Closed-form bounds for a C₂₀H₁₆ hydrocarbon with three hexagons in the Hubbard model

The molecule is C₂₀H₁₆, with the SMILES C(C1=CC=CC=C1)=C1C=CC(=CC2=CC=CC=C2)C=C1. Its 20 carbons, numbered in that order, have one π orbital each, and the 22 bonds are 1–2–…–7, 8–9–…–18, 19–20, 1–8, 2–7, 8–20, 11–19 and 13–18. The Hamiltonian is H = −t Σ hᵢⱼ + U Σ nᵢ↑nᵢ↓, where hᵢⱼ = Σσ (c†ᵢσ cⱼσ + h.c.) hops along a bond. Here t = 1 and U = 1, so energies are in units of t.

We bracket E₀, the lowest energy of this finite lattice model with 20 π electrons, from the bond graph and its spectrum. Working figures are rounded, while bounds come from interval arithmetic.

Bounds are rounded outwards (lower ones down, upper ones up), and working figures to the nearest. Gaps and percentages come from the printed bounds, and a percentage after “at least” is rounded down.

The graph is bipartite, with the 10 atoms 1, 3, 5, 7, 9, 11, 13, 15, 17 and 20 on one sublattice and 10 on the other, so by Lieb's theorem the ground state has spin 0. Its adjacency matrix A has no zero eigenvalues, and the eigenvalues are ±x, where y = x² solves y¹⁰ − 22y⁹ + 203y⁸ − … + 16 = 0. So x = 2.2949, 2.1564, 2, 1.5832, 1.2386, 1 (four times) and 0.2061. Dropping the repulsion gives E₀ ≥ −2Σx ≥ −26.959.

Langer and Mattis's bound splits H − 5 by spin, into two copies of Tσ + 0.25Σsᵢ(nᵢσ − ½), where Tσ is one spin's hopping and sᵢ = 2nᵢ,−σ − 1 = ±1 is conserved. With s the diagonal matrix of those signs, each is at least −½tr√(A² + 0.0625 − 0.25(As + sA)). Changing sign on one sublattice reverses only the last term, so by concavity it can be dropped:
E₀ ≥ 5 − tr√(A² + 0.0625) ≈ 5 − 2(2.3085 + 2.1708 + 2.0156 + 1.6028 + 1.2636 + 4×1.0308 + 0.3240) = −22.6170, and the certified bound is E₀ ≥ −22.617.

Counting closed walks avoids the eigenvalues. From tr A² = 44, Jensen's inequality gives E₀ ≥ 5 − 20√(11/5 + 0.0625) ≥ −25.084. The graph has 22 bonds, 28 two-bond paths, 34 three-bond paths, four three-armed stars and three 6-cycles, so tr A⁴ = 2×22 + 4×28 = 156 and tr A⁶ = 2×22 + 12×28 + 6×34 + 12×4 + 12×3 = 668. The Gauss rule with these moments of y = x² has nodes at the roots of 37y² − 203y + 158, 0.939050 and 4.547436, with weights 13.011004 and 6.988996. It can only overestimate √(y + 0.0625), whose fourth derivative is negative, so E₀ ≥ −23.027, which recovers 83% of the 2.467 that Jensen lost.

From above, the free determinant has double occupancy 1/4 on each atom, so E₀ ≤ 5 − 2Σx ≤ −21.958.

The free determinant Φ can also be mixed with Σ(nᵢ↑ − ½)(nᵢ↓ − ½)Φ. Φ's bond orders pᵢⱼ = (sign A)ᵢⱼ are 0.487 (1–2), 0.648 (1–8), 0.579 (2–3), 0.688 (3–4), 0.651 (4–5), 0.491 (8–9) and 0.787 (9–10) up to symmetry. Before rounding, they have Σp⁴ = 3.6231 over all pairs and Σp³ = 5.4048 over bonds. By Wick's theorem the new state has norm² v = (20 + 2×3.6231)/16 = 1.7029, and lies (26.9584 + 2×5.4048)/(4v) = 5.5447 above Φ. This two-state mixture has about −21.9584 + 2.77235 − √(2.77235² + v), and gives E₀ ≤ −22.250.

With the two-state mixture, −22.617 ≤ E₀ ≤ −22.250, a gap of 1.6% of that state's binding energy from separate atoms. A matrix-product state of bond dimension 200 reaches −22.301, so at least 13% of that gap is on the upper side. The ground state is also a trial state at any other U′, with energy E₀ + (U′ − 1)D, where D = Σ⟨nᵢ↑nᵢ↓⟩. Langer and Mattis's bound is −26.959 at U′ = 0 and −19.266 at U′ = 2, so (−19.266 + 22.301)/1 ≤ D ≤ (−22.301 + 26.959)/1. The mean double occupancy D/20 therefore lies between 0.151 and 0.233.